A static Holstein distortion of the spinless t–V model on the stub chain at n = 1/2

Spinless fermions move on an infinite one-dimensional lattice with sites A, B, C, D, E and F in each cell. Each cell's bonds, with the far end's cell offset in brackets, are of two types:
  α (backbone): A–B, B–D, D–E, E–A(1), with t = 1
  β (stubs): A–C, D–F, with t = 2
Coordination numbers are 3 for A and D, 2 for B and E, and 1 for C and F.

  H = Σ_bonds [−t T_ij + V q_i q_j],

with T_ij = c†_i c_j + h.c. and q_i = n_i − ½. Here V = 0.5. There are n = 1/2 fermions per site, or 3 per cell, and e is the ground-state energy per site. A static distortion adds u n_i to H on C, and subtracts it on F, at an elastic cost Ku² per site, with |u| ≤ 4. For which K does the minimum of Φ = e(u) + Ku² provably lie at u ≠ 0, and where?

Bounds on e, Φ and |u| are rounded outwards (lower ones down, upper ones up), and the limits on K down. Gaps come from the printed numbers.

Lower bounds come from Anderson's argument. In a symmetry-averaged state equivalent terms have equal means, so one cell of H − μ Σ q_i has the same mean as any cluster operator h with the same total coefficient for each type of term. That mean is at least the lowest level of h over all particle numbers. The equivalent sites are A ~ D, B ~ E and C ~ F. At u ≠ 0 only the symmetries that keep the distortion count, so some types split. The coefficients are optimized on the sites A0 B0 C0 D0 E0 F0, and then on B0 D0 E0 F0 A1 B1 C1 D1 E1 F1 A2 B2 C2, in 2 s a point. Sites are named by position, so B1 is site B of cell 1. Upper bounds are from matrix-product states of bond dimension up to 56. The gap between the two is given relative to the energy 0.8545 that the undistorted trial state gains over uncorrelated sites, filled at random. At u = 0 these have energy 0.

At u = 0, with sites numbered from 1 as listed, the coefficients on six sites round to
  h = −0.01 T_12 − 1.99 T_24 − 2 T_45 − 4 T_46 − 0.01 q_1 q_2 + 1.01 q_2 q_4 + q_4 q_5 + q_4 q_6.
With 0, 1, 2, … fermions the lowest levels are about 0.75, −5.173, −5.173, −5.172, −5.173, −5.173, 0.75. The proved minimum gives e ≥ −5.1732/6 = −0.8622. A separate certificate, not shown, has less rounded coefficients, and its own minimum over all particle numbers gives −0.8621.

At u = 2, the coefficients on six sites, at μ = 0, round to
  h = −2 T_12 − 1.72 T_24 − 0.28 T_45 − 2 T_13 − 2 T_46 + q_1 q_2 + 0.38 q_2 q_4 + 0.62 q_4 q_5 + 0.5 q_1 q_3 + 0.5 q_4 q_6 + 2 q_3 − 2 q_6 − 0.24 q_2 + 0.24 q_5.
The levels are about 0.75, −3.52, −6.408, −6.429, −6.08, −3.48, 0.75. The proved minimum gives e ≥ −6.4293/6 ≥ −1.0716.

The table's other lower bounds, including all those on 13 sites, come from separate certificates that are not shown. Unless stated otherwise, what follows uses the better lower bound in each row.
u | lower bound, 6 sites | lower bound, 13 sites | upper bound | gap
0 | −0.8621 | −0.8567 | −0.8545 | 0.26%
0.25 | −0.9293 | −0.8659 | – | –
0.5 | −0.9418 | −0.8803 | −0.8777 | 0.30%
1 | −0.9760 | −0.9173 | −0.9135 | 0.44%
1.5 | −1.0201 | −0.9636 | −0.9588 | 0.56%
2 | −1.0716 | −1.0170 | −1.0115 | 0.64%
2.5 | −1.1288 | −1.0762 | −1.0701 | 0.71%
3 | −1.1907 | −1.1397 | −1.1332 | 0.76%
4 | −1.3249 | −1.2763 | – | –

The lattice distorts if some trial state has Φ below the lower bound at u = 0:
  u = 0.5: (−0.8567 + 0.8777)/0.5² proves it for K < 0.084
  u = 1: (−0.8567 + 0.9135)/1² proves it for K < 0.056
  u = 1.5: (−0.8567 + 0.9588)/1.5² proves it for K < 0.045
  u = 2: (−0.8567 + 1.0115)/2² proves it for K < 0.038
  u = 2.5: (−0.8567 + 1.0701)/2.5² proves it for K < 0.034
  u = 3: (−0.8567 + 1.1332)/3² proves it for K < 0.030
So u ≠ 0 for every K < 0.084. The bound from six sites would reach K < 0.062. If the trial energy at u = 0 were exact, the limit would be 0.092.

A symmetry reverses u, and e is concave in u since H is linear in it. So between grid points e lies above the chords of the lower bounds. At K = 0.067 the best trial state has Φ ≤ −0.8777 + 0.067 × 0.5² ≤ −0.8609.
range of u | slope of the chord | Φ is at least | verdict
0 to 0.25 | −0.0368 | −0.8618 | possible
0.25 to 0.5 | −0.0576 | −0.8639 | possible
0.5 to 1 | −0.074 | −0.8638 | possible
1 to 1.5 | −0.0926 | −0.8503 | excluded
1.5 to 2 | −0.1068 | −0.8129 | excluded
2 to 2.5 | −0.1184 | −0.7490 | excluded
2.5 to 3 | −0.127 | −0.6575 | excluded
3 to 4 | −0.1366 | −0.5367 | excluded
Solving for the crossings, and rounding outwards, leaves 0.16 ≤ |u| ≤ 0.76.

At K = 0.046, u = 1 gives Φ ≤ −0.8675, which leaves 0.41 ≤ |u| ≤ 1.3. At K = 0.1, u = 0 gives Φ ≤ −0.8545, which leaves |u| ≤ 0.53. At K = 0.4, u = 0 gives Φ ≤ −0.8545, which leaves |u| ≤ 0.14.